Delsarte–Yudin bounds for 65 particles on the sphere S² with the dome-shaped repulsion max(0, 1 − (r/1.1)²)²

N = 65 classical particles lie on the unit sphere in ℝ³, and r is the chord between two. The energy E sums max(0, 1 − (r/1.1)²)² over all 2080 pairs, and E₀ is its minimum. Particles may coincide.

Bounds are rounded outwards (lower ones down, upper ones up). Gaps and the slack on the trial come from the printed bounds, and shares of the slack are rounded so that they add up.

Write max(0, 1 − (r/1.1)²)² as f(t), with t = x·y = 1 − r²/2. The zonal polynomials of S² are P₁ = t, P₂ = (3t² − 1)/2, P₃ = (5t³ − 3t)/2, P₄ = (35t⁴ − 30t² + 3)/8, P₅ = (63t⁵ − 70t³ + 15t)/8, … By the addition theorem, each structure factor S_k = 1 + (2/65) Σ_pairs P_k(t) is a sum of squares. For h = Σ c_k P_k,
E = 2112.5 c₀ − 32.5 h(1) + Σ_pairs (f − h) + 32.5 Σ_(k≥1) c_k S_k,
so E₀ ≥ 2112.5 c₀ − 32.5 h(1) if h ≤ f and c₁, c₂, … ≥ 0. Numerically f = 0.101 + 0.257 P₁ + 0.303 P₂ + 0.240 P₃ + 0.122 P₄ + 0.0190 P₅ − 0.0282 P₆ − 0.0245 P₇ − 0.00154 P₈ + … The negative P₆ term rules out h = f.

Linear programs find h, and interval arithmetic proves h ≤ f. The dual optimum (uncertified) gives a particle w partners at each contact point t, and its first negative S_k shows the least degree worth trying next. Up to degree 2 nothing beats h = 0 noticeably.
degree | t (w) with w ≥ 0.01 | f(t) | lower bound | next S_k ≤ −0.002 (k ≤ 30) | seconds
3 | −0.584 (32), 0.552 (32) | 0, 0.067 | 69.8 | S₄ = −23 | 0.03
4 | −1 (6.3), −0.376 (29.6), 0.532 (25), 1 (3.1) | 0, 0, 0.051, 1 | 142.58 | S₅ = −11 | 0.03
5 | −0.935 (7.8), −0.389 (26.1), 0.47 (26), 1 (4.2) | 0, 0, 0.015, 1 | 149.23 | S₈ = −8.2 | 0.03
8 | −1 (4.5), −0.741 (5.3), −0.377 (24), 0.466 (26.1), 1 (4.2) | 0, 0, 0, 0.014, 1 | 149.56 | S₉ = −4.7 | 0.04
11 | −0.986 (5.7), −0.485 (19.5), −0.285 (8.2), 0.461 (26.3), 1 (4.3) | 0, 0, 0, 0.012, 1 | 149.86 | S₁₄ = −0.49 | 0.04
15 | −1 (1.5), −0.98 (4.2), −0.483 (19.8), −0.28 (7.9), 0.461 (26.3), 1 (4.3) | 0, 0, 0, 0, 0.012, 1 | 149.86 | S₂₀ = −0.34 | 0.07
30 | −1 (1.8), −0.979 (3.9), −0.482 (20), −0.278 (7.7), 0.461 (26.3), 1 (4.3) | 0, 0, 0, 0, 0.012, 1 | 149.86 | – | 0.07

The best of 300 descents puts the particles on 12 sites, to within r = 0.02: 5 sites holding 6 and 7 sites holding 5. Between sites t runs from −1 to 0.457. Its S_k start 0.089, 0.013, 0.022, 0.020, 0.20, 29, 0.015, 0.013. Its verified energy gives 149.86 ≤ E₀ ≤ 151.46. Random positions average 209.73, so the correlation energy (the amount that the upper bound saves) is 58.27. Relative to the correlation energy, the gap is 140% at degree 3, 15% at 4, 3.8% at 5, 3.3% at 8, 2.7% at 11, 2.7% at 15 and 2.7% at 30.

A short certificate is exactly
h = 0.0863 + 0.2278 P₁ + 0.2808 P₂ + 0.2329 P₃ + 0.1269 P₄ + 0.0353 P₅ + 0.0059 P₈ + 0.004 P₉,
with h ≤ f proved on 18 subintervals. It has h(1) = 0.9999 against f(1) = 1, so E₀ ≥ 149.81. Its slack on the trial is 1.65. From unrounded values, the S_k supply 77.5% of that, including S₁ (40.3%), S₂ (7.0%), S₃ (10.1%), S₄ (5.0%) and S₅ (14.2%). The table shares out the rest, assigning the trial's pairs to the nearest local minimum of f − h.
t | P₁, P₂, P₃, P₄, P₅, P₈, P₉ | f | h | pairs | share of slack
−0.986 | −0.986, 0.958, −0.917, 0.864, −0.8, 0.555, −0.461 | 0 | −0.00003 | 175 | 1.0%
−0.494 | −0.494, −0.134, 0.44, −0.28, −0.103, −0.09, 0.272 | 0 | −0.00002 | 878 | 2.2%
−0.287 | −0.287, −0.376, 0.371, 0.096, −0.347, −0.22, −0.096 | 0 | −0.00005 | 0 | 0%
0.461 | 0.461, −0.181, −0.447, −0.224, 0.171, −0.172, −0.271 | 0.01190 | 0.01189 | 882 | 18.4%
1 | 1, 1, 1, 1, 1, 1, 1 | 1.00000 | 0.99990 | 145 | 0.9%

The same h gives E₀ ≥ 0.04315N² − 0.49995N for every N.
N | lower | trial's sites × occupancy | upper
63 | 139.76 | 3×6 + 9×5 | 141.09
64 | 144.74 | 4×6 + 8×5 | 146.27
65 | 149.81 | 5×6 + 7×5 | 151.46
66 | 154.96 | 6×6 + 6×5 | 156.66
67 | 160.20 | 7×6 + 5×5 | 161.87

Must particles come close? If all pairs have r ≥ r₀, h ≤ f is only needed there, and degree 30 gives E ≥ 149.91 for r₀ = 0.02, E ≥ 150.15 for r₀ = 0.05 and E ≥ 153.05 for r₀ = 0.1. The last exceeds the upper bound, so every ground state has a pair with r < 0.1.